Quantum bond vibrations in a C₁₂H₁₀²⁻ skeleton with one four-membered ring and one eight-membered ring

In a Su–Schrieffer–Heeger model without Coulomb terms, 14 π electrons in all, each of spin ½, move on 12 carbon atoms, bonded along 1–2–3–4–5–6–7–8–9–10–11–12–3, 7–10. The one-electron matrix h has −t on each of the 13 bonds, and each t is the coordinate of its own untruncated oscillator, with the potential (t − 1)²/κ and the quantum ω. In units of an unstrained bond's hopping, κ = 1 and ω = 0.1. Enclose the ground energy E, counted from the free oscillators' zero-point energy.

Bounds are rounded outwards (lower ones down, upper ones up), and both terms of a bond's energy are rounded so as to lower it. The tables' gaps come from the printed numbers.

At t = 1, det(x + h) = x¹² − 13x¹⁰ + 59x⁸ − 113x⁶ + 88x⁴ − 22x² + 1. The occupied Hückel levels are −2.350, −1.950, −1.471, −1.053, −0.585, −0.241, 0.241, which before rounding give −14.820. A Lewis structure that doubles 1–2, 3–12, 4–5, 6–7, 8–9, at t = 2, gives E ≤ −5·3 = −15.

At any geometry the electrons' energy is at least −tr|X| + 2μ, with X = h − μ, and tr|X| ≤ tr(A + XA⁻¹X)/2 for every matrix A > 0. That is quadratic in the t's, so H lies above a set of softened harmonic oscillators. For μ = 0 and a diagonal A, each atom adds −A/2. A bond gains −ct², with c the mean of 1/A on its two atoms, and its ground energy is −c/(1 − κc) + (ω/2)(√(1 − κc) − 1).
A = 2.5, as in McClelland's bound, gives E ≥ −12·1.25 − 13(0.6667 + 0.0113) = −23.814. Better, take A = 1.9 on the one atom with one bond, 2.4 on the eight atoms with two bonds and 2.8 on the three atoms with three bonds:
one bond of type 1–2: c = 215/456, 1 − κc = 241/456, energy −0.8922 − 0.0137
four bonds of type 2–2: c = 5/12, 1 − κc = 7/12, energy −0.7143 − 0.0119
seven bonds of type 2–3: c = 65/168, 1 − κc = 103/168, energy −0.6311 − 0.0109
one bond of type 3–3: c = 5/14, 1 − κc = 9/14, energy −0.5556 − 0.01
So E ≥ −(1·1.9 + 8·2.4 + 3·2.8)/2 − 1·0.9059 − 4·0.7262 − 7·0.642 − 1·0.5656 = −23.6203.

From above, relaxing the bonds to t = 1 + κp, with p the bond order, moves the levels to −3.57, −3.00, −2.37, −1.90, −1.21, −0.19, 0.19, at an elastic cost of 4.665. From the unrounded levels, that determinant gives E ≤ −19.411, and mixing in states with one phonon and one electron–hole pair gives E ≤ −19.474 (30 ms). The unrounded levels' HOMO–LUMO gap goes from 0.345 to 1.023. The tables give upper minus lower bound relative to the upper bound's gain over Hückel, here 4.654. The choice A = |X|, with μ at the Fermi level, makes the inequality exact at one geometry. At the relaxed one its diagonal is 1.81, 2.27, 2.39, 2.07, 2.11, 2.13, 2.23, 2.00, 2.02, 2.20, 2.17, 2.05. The first two rows are worked above, and the last bound is a separate certificate with a full matrix A.
A | E ≥ | gap
a number | −23.814 | 93%
by number of bonds | −23.6203 | 89%
|X| with every t ≈ 1.57 | no bound: the oscillators are unstable | undefined
|X| at the relaxed geometry | no bound: the oscillators are unstable | undefined
optimized (0.2 s) | −19.766 | 6.3%

The optimized A leaves frequencies of 0.08, 0.33, 0.41, 0.45, 0.50, 0.52, 0.56, 0.61, 0.63, 0.70, 0.72, 0.76, 0.80 times ω. Against the determinant it loses 0.355, 16% of that in the potential's minimum and 84% in zero-point energy, while the phonon admixture gains 0.063. Uncertified:
bonds | Hückel p | relaxed t | mean t in the lower bound
1–2 | 0.85 | 1.91 | 1.88
2–3 | 0.47 | 1.38 | 1.41
3–4 | 0.62 | 1.65 | 1.58
3–12 | 0.45 | 1.46 | 1.48
4–5 | 0.59 | 1.58 | 1.60
5–6 | 0.64 | 1.63 | 1.62
6–7 | 0.61 | 1.63 | 1.59
7–8 | 0.33 | 1.24 | 1.34
7–10 | 0.46 | 1.48 | 1.41
8–9 | 0.76 | 1.86 | 1.73
9–10 | 0.36 | 1.27 | 1.36
10–11 | 0.55 | 1.57 | 1.55
11–12 | 0.71 | 1.71 | 1.69

one change | range of relaxed t | E ≥, relaxed A | E ≥, optimized A | E ≤ | gap
ω = 0.03 | as above | unstable | −19.557 | −19.431 | 2.7%
ω = 0.3 | as above | unstable | −20.324 | −19.581 | 16%
ω = 0.5 | as above | unstable | −20.827 | −19.669 | 24%
ω = 1 | as above | unstable | −21.940 | −19.842 | 42%
κ = 0.1 | 1.03 to 1.09 | −15.321 | −15.320 | −15.281 | 8.5%
κ = 0.2 | 1.06 to 1.17 | −15.819 | −15.816 | −15.744 | 7.8%
κ = 0.3 | 1.09 to 1.26 | −16.314 | −16.309 | −16.207 | 7.4%
κ = 1.2 | 1.27 to 2.10 | unstable | −20.773 | −20.416 | 6.4%
κ = 1.5 | 1.30 to 2.39 | unstable | −22.300 | −21.836 | 6.6%